The Hartree–Fock weight in cis-HAsAsH, from energy moments

HAsAsH is a chain H–As–As–H with dihedral angle τ (0° is cis), with its middle bond along z, lying in the yz plane when planar. It has As–H = 1.53 Å, As–As = 2.27 Å, ∠HAsAs = 98° and τ = 0°. Ĥ is the Coulomb Hamiltonian of 10 electrons (58 more are frozen) in 9 orbitals: 11b₂² 12a₁² 12b₂² 13a₁² 5b₁² of Hartree–Fock (RHF) in cc-pVDZ, and the 4 virtual combinations closest to the STO-3G space. Its rounded integrals define a finite-basis problem, not the continuum one. Energies are in mEh, with totals counted from E(RHF) = −4469.484 Eh. The Fock levels are 11b₂ −702 (75% on As), 12a₁ −509 (61% on As), 12b₂ −396 (68% on As), 13a₁ −368 (100% on As), 5b₁ −322 (100% on As), 5a₂ 57 (100% on As), 13b₂ 269 (99% on As), 14a₁ 314 (51% on As) and 14b₂ 417 (57% on As). Percentages are uncertified weights of orbitals on sets of like atoms and, below, of vectors in excitations i → a of the RHF determinant (only the largest are listed).

ψ is the lowest of 1402 ¹A₁ states (in C₂v), with energy E₀. Bound w = |⟨Φ|ψ⟩|², for the RHF determinant Φ, from its Lanczos coefficients a_k (diagonal) and b_k, which encode its energy moments, and a sharp floor under the second level. Bounds are rounded outwards. Widths are taken from the printed bounds; other table entries, intermediate steps and diagnostics use unrounded values.

As exceptions, (V/D)², the share of the variance and the share of the slack come from the printed numbers.

The second ¹A₁ level (67% 5b₁² → 5a₂²), rounded down, is β = 259. A verified Cholesky factorization of Ĥ − β plus a rank-one term proves that only ψ lies below it (this step needs the whole matrix, and is not timed below). So w is Φ's whole weight below 259. These are the heaviest excitations in ψ, each with the norm V and mean energy D of its part of ĤΦ, and the first-order weight (V/D)² (all uncertified):
excitation | coupling V | energy D | (V/D)² | weight in ψ
5b₁² → 5a₂² | 95 | 341 | 0.078 | 0.039
13a₁ 5b₁ → 5a₂ 13b₂ | 109 | 694 | 0.025 | 0.012
12a₁ 12b₂ → 14a₁ 14b₂ | 100 | 1366 | 0.0054 | 0.0086
13a₁² → 13b₂² | 65 | 787 | 0.0068 | 0.0043
12a₁² → 14a₁² | 65 | 1160 | 0.0031 | 0.0031

Their V² make up 54% of the variance, b₁² = 269.41². With a₁ = 0, Cantelli's inequality gives w ≥ 259²/(259² + 269.41²) ≈ 0.480. Next, a₂ = 1015.15, so the Ritz values are 507.575 ∓ √(507.575² + 269.41²) = −67.07 and 1082.22. As E₀ is below the first, averaging (Ĥ − 1082.22)² in Φ gives w ≤ (269.41² + 1082.22²)/1149.29² ≈ 0.942 (Gauss). For the other side, the pivots of the Lanczos matrix minus β start from d₁ = −259, with d₂ = 1015.15 − 259 + 269.41²/259 = 1036.4. Closing the chain with a* = β + b₂²/d₂ = 259 + 462.84²/1036.4 = 465.7 makes β an eigenvalue, with the levels −98.8, 259 and 1320.7 (Gauss–Radau) and the lowest eigenvector (1, −0.3668, 0.3007). No spectrum with these moments has less weight below β (Chebyshev–Markov–Stieltjes), so w ≥ 1/(1 + 0.3668² + 0.3007²) ≈ 0.816.

Repeating this for 9 steps (8 ms to find a_k and b_k), the lowest levels also enclose E₀ (Lehmann, Ritz). The last column uses the uncertified w = 0.90364:
k | a_k | b_k | d_k | a* | E₀ ≥ | E₀ ≤ | w ≥ | w ≤ | width/(1 − w)
1 | 0 | 269 | −259 | −21 | −280.3 | 0 | 0.480 | 1 | 5.4
2 | 1015 | 463 | 1036 | 466 | −98.9 | −67.0 | 0.816 | 0.942 | 1.3
3 | 1610 | 786 | 1144 | 799 | −82.4 | −75.3 | 0.884 | 0.923 | 0.40
4 | 1835 | 1034 | 1036 | 1292 | −80.0 | −77.5 | 0.898 | 0.915 | 0.18
5 | 2246 | 1116 | 954 | 1565 | −79.40 | −78.54 | 0.9018 | 0.9088 | 0.073
6 | 2557 | 1212 | 992 | 1739 | −79.26 | −78.94 | 0.9029 | 0.9059 | 0.031
7 | 2612 | 1093 | 873 | 1627 | −79.208 | −79.111 | 0.9033 | 0.9045 | 0.012
8 | 2468 | 956 | 841 | 1346 | −79.193 | −79.165 | 0.90354 | 0.90388 | 0.0035
9 | 2288 | 1003 | 942 | 1326 | −79.1877 | −79.1793 | 0.90360 | 0.90372 | 0.0012

At k = 3, 50% of the slack is in the lower bound, whose spectrum puts 0.061 at 259. The true second level has 0.017, and the heaviest excited levels have 0.017 at 260 (67% 5b₁² → 5a₂²), 0.0049 at 754 (12% 13a₁² → 13b₂²) and 0.0040 at 862 (12% 12b₂ 13a₁ → 13b₂ 14a₁), uncertified. Lowering β to 90 or −12 would leave w ≥ 0.808 or 0.498. Knowing E₀ = −79.18 would give Eckart's w ≥ 259/338.18 ≈ 0.765, and Gordon's w ≤ 1/(1 + (79.18/269.41)²) ≈ 0.921, and then [0.889, 0.910] at k = 2, [0.9012, 0.9059] at k = 3 and [0.9029, 0.9044] at k = 4.

Varying As–As, with new orbitals each time:
As–As | b₁ | a₂ | b₂ | β | w ≥ (Cantelli) | w at k = 2 | w later | heaviest excitation
2.00 Å | 260 | 1086 | 454 | 316 | 0.595 | [0.866, 0.951] | [0.9252, 0.9288] at k = 5 | 2.4% 5b₁² → 5a₂²
2.27 Å | 269 | 1015 | 463 | 259 | 0.480 | [0.816, 0.942] | [0.9029, 0.9059] at k = 6 | 3.9% 5b₁² → 5a₂²
2.70 Å | 286 | 914 | 487 | 122 | 0.153 | [0.604, 0.924] | [0.8439, 0.8466] at k = 8 | 7.4% 5b₁² → 5a₂²
3.10 Å | 301 | 849 | 510 | 30 | 0.009 | [0.313, 0.908] | [0.7622, 0.7649] at k = 10 | 12% 5b₁² → 5a₂²
3.60 Å | 319 | 803 | 531 | −48 | none | [0.064, 0.892] | [0.6337, 0.6374] at k = 12 | 16% 5b₁² → 5a₂²

So w falls at each step from 2.00 Å to 3.60 Å.